⁶⁸Se in the f7/2–p3/2–p1/2–f5/2 shell model with a quadrupole force

⁶⁸Se is modelled as 14 protons and 14 neutrons outside an inert ⁴⁰Ca core, in the finite basis of the orbits 0f7/2, 1p3/2, 1p1/2 and 0f5/2 at ε = 0, 2.1, 4 and 6.5 MeV. They interact only through the force −0.12 MeV·(r₁r₂/b²)² P₂(cos θ₁₂) between distinct nucleons, for oscillator orbitals of length b. Bound the ground-state energy E, the lowest of 1.1×10⁸ levels.

Bounds are rounded outwards (lower ones down, upper ones up). Gaps come from the printed numbers, and each set of other percentages is rounded to sum to 100%, counting any unlisted rest.

Some diagonal elements of the interaction V, in MeV:
p1/2–p1/2, J = 0, 1: 0, 0
p1/2–f5/2, J = 2, 3: 0.07, −0.34 (T = 0) and −0.07, 0.34 (T = 1)
f5/2–f5/2, J = 0…5: −0.56, −0.36, −0.06, 0.23, 0.28, −0.20
Between J = 0 pairs in f7/2, p3/2, p1/2, f5/2, V ≈ [−0.58, −0.61, 0, −0.08; −0.61, −0.49, −0.69, −0.12; 0, −0.69, 0, −0.58; −0.08, −0.12, −0.58, −0.56].

Average over all determinants of protons (f7/2)⁸ (p3/2)⁴ (p1/2)², neutrons (f7/2)⁸ (p3/2)⁴ (p1/2)². Pair counts times means of the unrounded V, isospin 0 then 1, are 36·(−0.0643) + 84·0.0827 for f7/2–f7/2, 32·(−0.1080) + 96·0.1080 for f7/2–p3/2, 10·(−0.0972) + 18·0.1620 for p3/2–p3/2 and 8·(−0.2430) + 24·0.2430 for p3/2–p1/2, with a mean of 0 for the other 70 pairs. With Σε = 32.8, this centroid gives E ≤ 50.18.

H is the sum over 378 pairs of V + (ε₁ + ε₂)/27, whose lowest eigenvalues, with their (J, T), are at least −1.315 (0, 1), −1.297 (1, 0), −1.154 (3, 0), −1.106 (2, 1), −1.063 (2, 0), −1.000 (1, 0), −0.805 (5, 0), −0.693 (4, 1) and −0.648 (4, 0). So E ≥ 378·(−1.315) ≥ −497.07. By Yang's bound one pair state holds at most 28·14/(2·40) = 49/10 pairs, so filling the multiplets gives E ≥ (147/10)·(−1.315) + (147/10)·(−1.297) + (343/10)·(−1.154) + (147/2)·(−1.106) + (49/2)·(−1.063) + (147/10)·(−1.000) + (539/10)·(−0.805) + (1323/10)·(−0.693) + (77/5)·(−0.648) ≥ −345.07.

Minimizing ⟨H⟩ over two-body density matrices that obey necessary conditions gives a lower bound. Coupled to good angular momentum, the matrix has 195 entries. D, Q and G require ⟨O†O⟩ ≥ 0 for O = aa, a†a† and a†a, and T1 and T2 require ⟨O†O + OO†⟩ ≥ 0 for a†a†a† and a†a†a, in blocks labelled by the rank and isospin of O. Where a row's optimum clearly violates a block not yet imposed, one is named.
conditions | blocks, largest size | E ≥ | gap | violated eigenvalue | time
D | 14, 8 | −496.80 | 36705% | G(1, 0): −40 | 50 ms
DQ | 28, 8 | −22.65 | 4883% | G(1, 0): −5.0 | 0.1 s
DG | 30, 13 | 32.02 | 1213% | Q(3, 0): −0.23 | 0.1 s
DQG | 44, 13 | 38.58 | 773% | T1(1/2, 1/2): −0.29 | 0.2 s
+T1 | 63, 61 | 40.76 | 627% | T2(5/2, 1/2): −0.12 | 2 s
+T2 | 84, 183 | 44.22 | 395% | – | 34 s
From above, Hartree–Fock (0.3 s) gives 50.10. So 44.22 ≤ E ≤ 50.10 MeV, with the lower bound from the +T2 row, whose own certificate isn't printed. Gaps to that upper bound are shares of 1.49 MeV, the depth of V's lowest eigenvalue, and include that state's own error.

In the trial state, the DQG certificate's squares make up its gap of 11.52 MeV (Q 54%, G 46%). Of its 16 G blocks, these matter most. Listed, from unrounded values, are the lowest eigenvalue at the DQ optimum, the MeV lost if the block is dropped, its squares' value in the trial state, and the main transitions in its leading square.
block | eigenvalue | loss | value | transitions
(1, 0) | −5.00 | 4.5 | 0.68 | 58% f7/2→f7/2, 31% f5/2→f5/2, 6% p3/2→p3/2
(1, 1) | −1.33 | 2.2 | 1.06 | 68% f5/2→f7/2, 11% f7/2→f7/2, 9% p1/2→p3/2
(2, 1) | −1.33 | 1.4 | 0.52 | 33% p3/2→f7/2, 19% f5/2→f7/2, 16% p1/2→p3/2
(0, 1) | 0.23 | 1.4 | 0.04 | 36% f5/2→f5/2, 32% f7/2→f7/2, 17% p3/2→p3/2
(2, 0) | −5.00 | 0.83 | 1.37 | 33% f5/2→f7/2, 27% p3/2→f7/2, 8% p3/2→p1/2
(3, 0) | −5.00 | 0.64 | 0.41 | 37% p3/2→f7/2, 15% f7/2→f7/2, 14% p3/2→p3/2
(4, 0) | −4.48 | 0.50 | 0.53 | 35% f5/2→p3/2, 33% p1/2→f7/2, 11% p3/2→f7/2
(3, 1) | −1.33 | 0.37 | 0.62 | 23% p1/2→f7/2, 20% p3/2→f7/2, 19% p3/2→p3/2

The orbits' occupations (uncertified), and the number of pairs in the fullest J = 0 isotriplet, with I the total spin:
optimum | f7/2 | p3/2 | p1/2 | f5/2 | pairs | ⟨I²⟩
DQ | 15.21 | 4.79 | 2.00 | 6.00 | 66.34 | −784.2
DQG | 14.47 | 4.65 | 2.94 | 5.94 | 3.29 | 0.01
+T1 | 13.88 | 4.77 | 3.24 | 6.11 | 2.97 | 0.6
+T2 | 14.97 | 5.33 | 3.04 | 4.66 | 2.75 | 0.4
Hartree–Fock | 15.97 | 7.82 | 2.71 | 1.50 | 2.99 | 9.2

With ⟨H⟩ ≤ 50.1 added, the last rung proves that the lowest state has, on average, 12.33 to 16.00 nucleons in f7/2, 2.84 to 8.00 in p3/2, 0.39 to 4.00 in p1/2 and 0.00 to 7.79 in f5/2.